The magnetization curve of the spin-1 Ising–Heisenberg J₁–J₂ chain with single-ion anisotropy

Each site n ∈ ℤ has a spin Sₙ of length 1 (ħ = 1), and

H = H₀ − h Sᶻ_total, with H₀ = Σₙ [Sₙ·Sₙ₊₁ + SᶻₙSᶻₙ₊₂ − 0.25 (Sᶻₙ)²].

Bound M, the ground state's Sᶻ per site, for h ≥ 0.

Bounds on energies, M and h are rounded outwards (lower ones down, upper ones up). Widths come from the printed bounds.

Let e(h) be the ground-state energy per site. At h = 4, the translates of

K = 0.3 S₁·S₂ + 0.4 S₂·S₃ + 0.3 S₃·S₄ + 0.5 Sᶻ₁Sᶻ₃ + 0.5 Sᶻ₂Sᶻ₄ − 0.1 (Sᶻ₁)² − 0.025 (Sᶻ₂)² − 0.025 (Sᶻ₃)² − 0.1 (Sᶻ₄)² − 0.7 Sᶻ₁ − 1.3 Sᶻ₂ − 1.3 Sᶻ₃ − 0.7 Sᶻ₄

add up to H. The lowest sectors of K begin at −2.769 for total Sᶻ = 0 (19 states), −2.670 for 1 (16), −2.782 for 2 (10) and −2.718 for 3 (4). So e(4) ≥ −2.782.

Below, L ≤ e comes in the same way from clusters of up to seven spins, with optimized weights. These are separate certificates, which are not printed, and L(4) = −2.706 improves on the bound from K. A matrix-product state with ⟨H₀⟩ ≤ ε and magnetization m (both rounded safely) gives e ≤ U = ε − hm, rounded up. Reversing all spins shows that M ≥ 0 for h > 0. A ground state at h is a trial state at h′, so (h′ − h)M ≤ U(h) − L(h′), and the best h′ on each side gives the last column. A cluster certificate proves M = 1 for h > 5.751.

h | ε | m | U | L | proved M
0 | −1.525 | 0 | −1.525 | −1.56101 | within ±0.11
0.5 | −1.5046 | 0.0752 | −1.5422 | −1.58 | 0 to 0.20
1 | −1.4453 | 0.1543 | −1.5996 | −1.639 | 0.03 to 0.28
1.5 | −1.3463 | 0.2335 | −1.6965 | −1.738 | 0.11 to 0.35
2 | −1.2252 | 0.3033 | −1.8318 | −1.871 | 0.19 to 0.41
2.5 | −1.113 | 0.3531 | −1.9957 | −2.038 | 0.25 to 0.46
3 | −0.9394 | 0.416 | −2.1874 | −2.232 | 0.31 to 0.52
3.5 | −0.694 | 0.4914 | −2.4139 | −2.448 | 0.37 to 0.59
4 | −0.3567 | 0.5811 | −2.6811 | −2.706 | 0.46 to 0.68
4.5 | 0.0818 | 0.6842 | −2.9971 | −3.018 | 0.58 to 0.77
5 | 0.5215 | 0.777 | −3.3635 | −3.378 | 0.69 to 0.85
5.5 | 0.9877 | 0.8656 | −3.7731 | −3.786 | 0.79 to 0.96
6 | 1.75 | 1 | −4.25 | −4.25 | 1

The trial magnetization rises at every step of this grid until it saturates.

At h = 3, the rows 2 and 4 give (−1.871 + 2.1874)/1 ≤ M ≤ (−2.1874 + 2.706)/1. That interval depends on the cluster as follows. The row S₁…S₄ beats the −2.782 of K on the same cluster, because K has simple weights in place of the optimal ones.

cluster | L(2) | L(4) | M(3) | width, as a part of saturation | time
S₁S₂S₃ | −2.172 | −2.846 | 0.01 to 0.66 | 65% | 0.06 s
S₁…S₄ | −1.965 | −2.781 | 0.22 to 0.60 | 38% | 0.1 s
S₁…S₅ | −1.903 | −2.738 | 0.28 to 0.56 | 28% | 0.3 s
S₁…S₆ | −1.893 | −2.713 | 0.29 to 0.53 | 24% | 0.7 s
up to 7 spins | −1.871 | −2.706 | 0.31 to 0.52 | 21% | 4 s

The rounded table can't prove an exactly flat plateau, but it limits how wide one can be. A state of magnetization M has ⟨H₀⟩ ≥ L + hM for every row of the first table. To be a ground state it must lie at or below every trial energy, which is possible only between the fields listed here for chosen values of M.

M | ⟨H₀⟩ ≥ | lowest h | highest h
0 | −1.56101 | 0 | (−1.4453 + 1.56101)/0.1543 ≤ 0.75
1/2 | −0.698 | (−0.698 + 0.9394)/(0.5 − 0.416) ≥ 2.87 | (−0.3567 + 0.698)/(0.5811 − 0.5) ≤ 4.21